Boundary terms in a cluster bound for the infinite-U Hubbard model on the simple cubic lattice at n = 1/3

Spin-½ electrons move on an infinite three-dimensional lattice, and the operators c are projected so that no site is doubly occupied. The bond vectors, in the lattice basis, are (1,0,0), (0,1,0), (0,0,1). Each site has six bonds.

  H = −Σ_bonds t T_ij,

with T_ij = Σ_σ (c†_iσ c_jσ + h.c.) and n_i = n_i↑ + n_i↓. Here t = 1. There are n = 1/3 electrons per site, and e is the ground-state energy per site.

Take the cluster 011 012 101 110 111 112 121 211, with sites numbered 1 to 8 in that order. Sites are named by position, so 100 is the site at (1,0,0). Which equalities between the means of equivalent operators raise its lower bound on e most, once the weights of H's own terms are optimized?

Bounds are rounded outwards (lower ones down, upper ones up). Gaps and percentages come from the printed numbers.

Averaging a ground state over the lattice's symmetries keeps its energy and gives equivalent terms equal means. So if a cluster operator h has the same total coefficient, for each type of term, as one cell of H − μ Σ n_i, then e − (1/3)μ = ⟨h⟩, which is at least the lowest level λ of h over all sectors of particle number and Sᶻ. Each bound has its own best μ, and a cluster's means refer to a mixture of the lowest states of h with the right density. The cluster has the bonds 12 15 26 35 45 56 57 58. Equal weights give
  h = −0.375(T_12 + T_15 + T_26 + T_35 + T_45 + T_56 + T_57 + T_58) − μ[0.125(n_1 + n_2 + n_3 + n_4 + n_5 + n_6 + n_7 + n_8)],
and e ≥ −1.5860 at μ ≈ −0.94. The largest sector has 560 states. Some of the means that should agree are (uncertified)
  T_12 0.659, T_15 0.436, T_35 0.510, T_45 0.510;
  n_1 0.357, n_2 0.474, n_3 0.245, n_4 0.245, n_5 0.497.
The optimized weights, at μ = −1.11, round to
  h = −0.26(T_12 + T_26)/2 − 1.17(T_15 + T_56)/2 − 1.57(T_35 + T_45 + T_57 + T_58)/4 + 0.24(n_1 + n_6)/2 + 0.12 n_2 − 0.23(n_3 + n_4 + n_7 + n_8)/4 + 0.98 n_5.
With 0, 1, 2, … electrons the lowest levels are about 0.00, −0.75, −1.071, −1.070, −1.069, −1.060, −0.96, −0.64, 1.11. The proved minimum gives e ≥ −1.0707 − 1.11 × 1/3 = −1.4407. A separate certificate, not shown, has less rounded coefficients, and its own minimum over all particle numbers gives −1.4391.

Upper bounds come from trial states. Uncorrelated sites, filled at random, have energy 0. A Fermi sea with one fixed spin direction on each site (a net spin of 0.17 per site) gives e ≤ −0.9044. Separate rods holding 2/3 of the bonds, in matrix-product states of bond dimension 50, give e ≤ −0.7970. A gap is the distance from a lower bound to −0.9044, relative to the energy 0.9044 gained over the uncorrelated sites.

If operators F and G are equivalent in the lattice, a multiple of F − G may be added to h, and the best one forces ⟨F⟩ = ⟨G⟩. Below, operators are averaged over the permutations generated by (3 7) and (1 6)(4 8). We write S_i for the spin at i and S_ij = ½ c†_i σ c_j + h.c. (σ being the Pauli matrices). For the five types of operator whose means disagree most, among simple ones on up to three orbitals, imposing just the most violated relation gives
  T_34 − T_25, with mean 0.329: e ≥ −1.4140;
  T_37 − T_18, with mean 0.221: e ≥ −1.4347;
  n_5 T_48 − n_1 T_25, with mean 0.144: e ≥ −1.4282;
  n_4 T_16 − n_4 T_68, with mean 0.103: e ≥ −1.4285;
  n_3 T_16 − n_4 T_13, with mean 0.103: e ≥ −1.4264.
Each step below makes such trials and keeps the best, reoptimizing all coefficients. An arrow is a translation, and ~ another symmetry.
step | F | G | their sites | ⟨F⟩, ⟨G⟩ before | both after | lower bound | its rise as a share of the starting gap
1 | T_34 | T_25 | 101 110 ~ 012 111 | 0.527, 0.198 | 0.277 | −1.4140 | 4.7%
2 | n_5 T_16 | n_1 T_25 | 111 011 112 ~ 011 012 111 | 0.146, 0.042 | 0.071 | −1.4017 | 2.3%
3 | T_48 | T_25 | 110 211 ~ 012 111 | 0.538, 0.332 | 0.346 | −1.3974 | 0.8%
4 | T_37 | T_18 | 101 121 ~ 011 211 | 0.545, 0.394 | 0.483 | −1.3957 | 0.3%
5 | S_4·S_15 | S_5·S_12 | 110 011 111 ~ 111 011 012 | −0.048, −0.066 | −0.060 | −1.3941 | 0.3%
6 | T_16 | T_13 | 011 112 ~ 011 101 | 0.363, 0.300 | 0.344 | −1.3928 | 0.2%
7 | S_2·S_16 | S_5·S_14 | 012 011 112 ~ 111 011 110 | −0.050, −0.071 | −0.068 | −1.3910 | 0.3%
8 | S_1·S_3 | S_1·S_4 | 011 101 ~ 011 110 | −0.022, −0.048 | −0.033 | −1.3905 | 0.1%
9 | S_3·S_16 | S_1·S_36 | 101 011 112 ~ 011 101 112 | −0.024, −0.048 | −0.041 | −1.3897 | 0.1%
10 | S_4·S_68 | S_1·S_68 | 110 112 211 ~ 011 112 211 | −0.023, −0.058 | −0.049 | −1.3894 | 0.1%
11 | n_5 T_24 | n_1 T_24 | 111 012 110 ~ 011 012 110 | 0.059, 0.040 | 0.057 | −1.3893 | 0.02%

At step 7 the largest mismatch, 0.028 between n_3 T_47 and n_1 T_48, would have gained 0.0001, against 0.0018 for the one kept.

Optimizing the weights of H's terms imposes 7 relations and gives −1.4391. Whole families add to that:
family | more relations | lower bound | share of that gap closed
+ n_k T_ij | 42 | −1.3937 | 8.5%
+ T_ij | 6 | −1.3956 | 8.1%
+ S_k·S_ij | 42 | −1.3980 | 7.7%
+ n_k S_i·S_j | 42 | −1.4098 | 5.5%
+ S_i·S_j | 9 | −1.4182 | 3.9%
+ n_i n_j | 9 | −1.4254 | 2.6%
+ n_k n_i n_j | 15 | −1.4298 | 1.7%
+ the families on up to two orbitals together | 24 | −1.3911 | 9.0%
The single families' largest mismatches at the optimized weights are n_5 T_34 0.142 against n_1 T_25 −0.002; T_34 0.527 against T_25 0.198; S_1·S_34 −0.033 against S_3·S_48 −0.105; n_3 S_1·S_2 −0.002 against n_2 S_3·S_5 −0.016; S_2·S_5 −0.011 against S_1·S_6 −0.052; n_2 n_5 0.109 against n_3 n_4 0.070; n_1 n_3 n_4 0.016 against n_3 n_4 n_8 0.00003.

Result: −1.3893 ≤ e ≤ −0.9044, a gap of 54%. The lower bound comes from step 11, by a separate certificate that is not shown.